An exciton moving across a magnetic field

An electron and a hole with mass ratio m_h/m_e = 1 have pseudomomentum K = 4 across a field B = 1, which puts their guiding centres K/B = 4 apart. In units with reduced mass and Coulomb coupling 1, their relative motion has H = ½p² + 0.125(x − 4)² + 0.125y² − 1/r. Enclose E, the lowest level with even parity under y → −y and odd parity under z → −z, in the 3D continuum.

Bounds, including intermediate ones, are rounded outwards (lower ones down, upper ones up), and each ε up to which W ≥ 0 is proved is rounded down. Gaps and percentages come from the printed numbers.

Expanded, H = H₀ − 1/r with H₀ = ½p² + 0.125ρ² − x + 2, where ρ² = x² + y². Its normal modes have Ω = 0.5 along x; Ω = 0.5 along y, and motion along z is free. So its spectrum in the sector starts at E₀ = 0.5.

Dropping the harmonic terms leaves the Coulomb level n = 2, so E ≥ −1/8. Giving 0.285p² to the attraction puts its level n = 2 at −0.125/0.57. Then H₀ − 0.285p² starts at 0.5·√0.43 ≥ 0.3278. Together, E ≥ 0.1085. From above, the trial function r e^(−λr) with nℓ, abs(m) = 2p, 0 has ⟨H⟩ = 0.5λ² − 0.5λ + 2 + 0.375/λ², and λ = 1.1 gives E ≤ 2.3650.

To prove E ≥ ε, show that H − ε has no negative eigenvalue. For a share t of the kinetic energy, write H − ε = [t(p² + λ²)/2 − 1/r] + W. The bracket is diagonal in the Sturmians, which are Coulomb functions with the common exponent λ and ⟨1/r⟩ = 1. Its entries are tλn − 1, with n = radial nodes + ℓ + 1, so only the first few are negative. If W ≥ 0, then W ≥ WP(PWP)⁻¹PW for any projector P (Aronszajn), and with P on a few Sturmians that leaves a finite matrix. For one function φ, with w = ⟨s, Wφ⟩ on each Sturmian s, the determinant changes sign, so that one negative eigenvalue is lifted, if ⟨φ, Wφ⟩ + Σw²/(tλn − 1) < 0. Sturmians left out of a table have w = 0.

Take t = 0.4, λ = 1 and ε = 0.18. Then H₀ − 0.2p² starts at 0.5·√0.6 ≥ 0.38729. That is at least ε + tλ²/2 = 0.38, so W ≥ 0. For the single Sturmian φ with nℓ, abs(m) = 2p, 0,
  Wφ = [1.2/r + 1.32 + 0.125ρ² − x]φ.
The table has each operator's element between s and φ at λ = 1. By scaling, w is their sum with the weights 1.32, 0.125 and −1, plus 1.2 for s = φ.
s (nℓ, abs(m)) | overlap | ρ² | x | w | tλn − 1 | w²/(tλn − 1)
2p, 0 | 2 | 6 | 0 | 4.590 | −0.2 | −105.3
3p, 0 | −1 | −9 | 0 | −2.445 | 0.2 | 29.89
3d, 1 | 0 | 0 | −3 | 3.000 | 0.2 | 45.00
4p, 0 | 0 | 9√10/5 | 0 | 0.7115 | 0.6 | 0.8437
4d, 1 | 0 | 0 | √6/2 | −1.225 | 0.6 | 2.501
4f, 0 | 0 | −12√10/5 | 0 | −0.9487 | 0.6 | 1.500
5p, 0 | 0 | −3√5/5 | 0 | −0.1677 | 1 | 0.028
5f, 0 | 0 | 6√5/5 | 0 | 0.3354 | 1 | 0.1125
The last column and ⟨φ, Wφ⟩ = 4.590 add up to −21 < 0. That lifts the bracket's only negative entry, so E ≥ 0.18.

Now P takes all Sturmians with n ≤ N. The upper bound is Rayleigh–Ritz's in the same shells, with its own λ, and both are checked in interval arithmetic.
N | functions | λ | t | lower | upper | gap/binding | seconds, given λ
2 | 1 | 1 | 0.4 | 0.18 | 2.4 | 18 | 0.01
3 | 3 | 1.1 | 0.28 | 0.25 | 1.29 | 8.3 | 0.01
4 | 7 | 1.1 | 0.23 | 0.299 | 0.79 | 3.9 | 0.02
6 | 22 | 1.1 | 0.2 | 0.326 | 0.51 | 1.5 | 0.02
8 | 50 | 1.1 | 0.182 | 0.339 | 0.423 | 0.67 | 0.04
11 | 125 | 1.5 | 0.104 | 0.354 | 0.389 | 0.28 | 0.1
15 | 308 | 1.5 | 0.096 | 0.3666 | 0.3774 | 0.087 | 0.3
18 | 525 | 2 | 0.057 | 0.3711 | 0.3754 | 0.035 | 1
The binding energy obeys 0.1246 ≤ E₀ − E ≤ 0.1289, and relative gaps use its lower end. The earlier lower bounds fall short of the best upper one by 402% (free atom), 214% (shared kinetic energy) and 157% (one-function projection).

Keeping only the lowest angular momenta, at N = 15 and the same λ, with t searched afresh:
max ℓ | its weight in ψ at N = 18 (uncertified) | lower | upper
1 | 0.1717 | 0.17 | 2.4
2 | 0.3013 | 0.25 | 1.24
3 | 0.1944 | 0.292 | 0.73
4 | 0.1249 | 0.308 | 0.55
5 | 0.0894 | 0.325 | 0.48

At N = 15 and λ = 1.5, a small t leaves more Sturmians with tλn < 1, and a large t makes W ≥ 0 fail sooner:
t | 1/(tλ) | W ≥ 0 is proved up to ε = | lower
0.01 | 66.7 | 0.4862 | none found
0.02 | 33.3 | 0.4724 | none found
0.05 | 13.3 | 0.4310 | 0.17
0.096 | 6.94 | 0.3673 | 0.3666
0.19 | 3.51 | 0.2362 | 0.236

The best Ritz function's moments (uncertified), with the first trial's in brackets, are ⟨1/r⟩ ≈ 0.172 (0.550), ⟨x²⟩ ≈ 16.3 (1.24), ⟨y²⟩ ≈ 0.996 (1.24), ⟨z²⟩ ≈ 25.6 (3.72) and ⟨x⟩ ≈ 3.91 (0).

Other levels, bounded the same way:
sector | level | lower | upper | level − E ≥ | ≤
even in y, even in z | 1 | 0.28870 | 0.28960 | −0.08670 | −0.08150
odd in y, even in z | 1 | 0.8019 | 0.8043 | 0.4265 | 0.4332

Varying K/B, which leaves E₀ the same:
K/B | binding at least | at most
0.4 | 0.25607 | 0.25620
2.4 | 0.1731 | 0.1751
4 | 0.1246 | 0.1289